Choosing moments to bound the energy of a C₁₀H₁₀ non-Kekulé diradical with one triangle in the Hubbard model

The molecule is C₁₀H₁₀, with the SMILES [CH2]C=CC(C=C[CH2])=C1C=C1. Its 10 carbons, numbered in that order, have one π orbital each, and the 10 bonds are 1–2–…–7, 8–9–10, 4–8 and 8–10. The Hamiltonian is H = −t Σ hᵢⱼ + U Σ nᵢ↑nᵢ↓, where hᵢⱼ = Σσ (c†ᵢσ cⱼσ + h.c.) hops along a bond. Here t = 1 and U = 6, so energies are in units of t.

E₀ is the lowest energy of this finite lattice model with 10 π electrons. Which of nine families of constraints raise a lower bound on it most?

Bounds are rounded outwards (lower ones down, upper ones up), and in the table of candidates, shares between 1.5% and 2% are rounded down. Unless stated otherwise, gaps and percentages come from the printed numbers.

The Hückel levels are −2.328, −1.694, −1.414, −0.790, 0, 0.502, 1, 1.232, 1.414 and 2.078, so 10 free electrons close a shell below a gap of 0.502, at a total of −12.45. With the interaction, the best determinant found, with Sᶻ = 1, gives E₀ ≤ −2.940, and a Lanczos vector of spin 1 over 63,504 determinants gives E₀ ≤ −3.882. Their difference, 0.942, serves as the correlation energy.

A ground state makes the matrix ⟨A†B⟩ positive semidefinite for A, B in any list of operators, and has ⟨A†(Σnᵢ − 10)⟩ = 0, so the least ⟨H⟩ under these conditions is a lower bound. The first list has 1, cᵢσ, nᵢ, nᵢ↑nᵢ↓, cᵢ↑cᵢ↓, the spins Sᵢ and their adjoints. Averaging over spin rotations and the four permutations of the atoms that preserve H leaves 162 unknown moments, and the bound is −11.671. No state has the optimal moments found. They make atom 2 empty, single and double with probabilities p₀ = 0.000, p₁ = 1.000 and p₂ = 0.000, for which Cauchy–Schwarz limits √(⟨h₁₂⟩² + ⟨h₂₃⟩²) to √(8p₁)(√p₀ + √p₂) = 0.00, yet they have √(1.560² + 1.182²) = 1.96.

At atom 4 the equations of motion are
  [c₄↑, H] = −c₃↑ − c₅↑ − c₈↑ + 6n₄↓c₄↑,
  [n₄↓c₄↑, H] = 6n₄↓c₄↑ − (n₄↓c₃↑ − S⁻₄c₃↓ + c†₃↓c₄↑c₄↓) − (n₄↓c₅↑ − S⁻₄c₅↓ + c†₅↓c₄↑c₄↓) − (n₄↓c₈↑ − S⁻₄c₈↓ + c†₈↓c₄↑c₄↓).
They suggest some of these nine candidates, each taken together with adjoints, spin-rotated images and i ↔ j:
- Hubbard operators: nᵢ↓cᵢ↑ on the 10 atoms
- bond hops: c†ᵢσ cⱼσ′ on the 10 bonds
- spin-dressed electrons: Sᶻᵢcⱼ↑ + S⁻ᵢcⱼ↓ on the 10 bonds
- charge-dressed electrons: nᵢcⱼ↑ on the 10 bonds
- pair-dressed holes: c†ⱼ↓cᵢ↑cᵢ↓ on the 10 bonds
- assisted hops: Σσ (nᵢ,−σ − ½)c†ᵢσ cⱼσ on the 10 bonds
- distant spin dressings: Sᶻᵢcₖ↑ + S⁻ᵢcₖ↓ on the 9 pairs i, k two bonds apart
- three-site operators: the spin-½ parts of c†cc, one factor per atom, on the 10 connected triples
- stationarity conditions: ⟨[H, A†B]⟩ = 0, true of any eigenstate, for A and B of the form cᵢ↑ or nᵢ↓cᵢ↑

Each round tries every candidate left. The table gives the share of the remaining gap that it closes, and the best is kept. A row ends when its family is kept. We stop after six rounds. Figures for sets whose bounds aren't printed use unrounded values.

candidate | round 1 | round 2 | round 3 | round 4 | round 5 | round 6
Hubbard operators | 83% | 9% | 24% | 38%
bond hops | 86%
spin-dressed electrons | 0% | 25% | 29%
charge-dressed electrons | 71% | 1% | <0.1% | 15% | 7% | 22%
pair-dressed holes | 58% | 1.9% | 0% | 15% | 5% | 21%
assisted hops | 63% | 27%
distant spin dressings | 0% | 3% | 8% | 26% | 28% | 12%
three-site operators | 0% | 3% | 3% | 23% | 35%
stationarity conditions | 0% | 0.4% | 19% | 16% | 4% | 13%

round | added | moments | largest block | seconds for the kept set | E₀ ≥ | gap/correlation energy
1 | bond hops | 347 | 23 | 0.2 | −4.935 | 112%
2 | assisted hops | 754 | 45 | 1.0 | −4.653 | 82%
3 | spin-dressed electrons | 864 | 45 | 1.2 | −4.433 | 58%
4 | Hubbard operators | 948 | 45 | 1.7 | −4.225 | 36%
5 | three-site operators | 1949 | 53 | 10 | −4.104 | 24%
6 | charge-dressed electrons | 2398 | 64 | 19 | −4.055 | 18%

The spin-dressed electrons work together with the bond hops: they raise the bound by under 0.001 in round 1, but by 0.265 in round 2. Once the bond hops are in, the gain from Hubbard operators falls from 6.469 to 0.096. Leaving one family out of the final set multiplies its gap by 1.03 (bond hops), 1.04 (assisted hops), 2.5 (spin-dressed electrons), 1.23 (Hubbard operators), 1.85 (three-site operators) and 1.28 (charge-dressed electrons).

Here are some uncertified moments of the optima found, beside the symmetry-averaged trial state's. Some spin correlations are left out.

moment | round 1 | round 2 | round 6 | trial state
⟨n₁⟩ | 1.009 | 1.001 | 1.001 | 1.000
⟨n₂⟩ | 1.008 | 1.001 | 1.001 | 1.000
⟨n₃⟩ | 1.008 | 1.000 | 1.001 | 1.002
⟨n₄⟩ | 1.019 | 1.005 | 1.006 | 1.010
⟨n₈⟩ | 0.975 | 1.004 | 1.002 | 1.025
⟨n₉⟩ | 0.979 | 0.994 | 0.993 | 0.979
⟨n₁↑n₁↓⟩ | 0.045 | 0.044 | 0.036 | 0.036
⟨n₂↑n₂↓⟩ | 0.060 | 0.064 | 0.062 | 0.060
⟨n₃↑n₃↓⟩ | 0.059 | 0.054 | 0.058 | 0.054
⟨n₄↑n₄↓⟩ | 0.077 | 0.083 | 0.080 | 0.084
⟨n₈↑n₈↓⟩ | 0.052 | 0.067 | 0.064 | 0.068
⟨n₉↑n₉↓⟩ | 0.044 | 0.049 | 0.044 | 0.045
⟨h₁₂⟩ | 0.928 | 0.973 | 0.878 | 0.918
⟨h₂₃⟩ | 0.841 | 0.828 | 0.782 | 0.712
⟨h₃₄⟩ | 0.843 | 0.839 | 0.734 | 0.660
⟨h₄₈⟩ | 0.846 | 0.862 | 0.740 | 0.819
⟨h₈₉⟩ | 0.666 | 0.601 | 0.527 | 0.318
⟨h₉,₁₀⟩ | 0.801 | 0.742 | 0.737 | 1.107
⟨S₁·S₂⟩ | – | – | −0.473 | −0.509
⟨S₂·S₃⟩ | – | – | −0.371 | −0.327
⟨S₃·S₄⟩ | – | – | −0.321 | −0.274
⟨S₄·S₈⟩ | – | – | −0.315 | −0.384
⟨S₈·S₉⟩ | – | – | −0.195 | −0.003
⟨S₉·S₁₀⟩ | – | – | −0.379 | −0.647

With the multipliers checked in interval arithmetic, the families kept give −4.055 ≤ E₀ ≤ −3.882. For other values of U, here is the bracket with the first list and Hubbard operators, and the share of it that one more family closes.

U | 1 | 2 | 4 | 8 | 16
E₀ ≤ | −10.020 | −7.957 | −5.323 | −3.021 | −1.570
E₀ ≥ | −10.222 | −8.638 | −6.571 | −4.256 | −2.381
bond hops | 16% | 29% | 32% | 25% | 21%
spin-dressed electrons | 62% | 65% | 66% | 65% | 67%
charge-dressed electrons | 32% | 23% | 22% | 20% | 16%
pair-dressed holes | 12% | 9% | 13% | 11% | 6%
assisted hops | 2% | 8% | 15% | 20% | 22%
distant spin dressings | 48% | 26% | 18% | 13% | 7%
three-site operators | 17% | 15% | 14% | 11% | 5%
stationarity conditions | 0.4% | 0.3% | <0.1% | 0% | 0%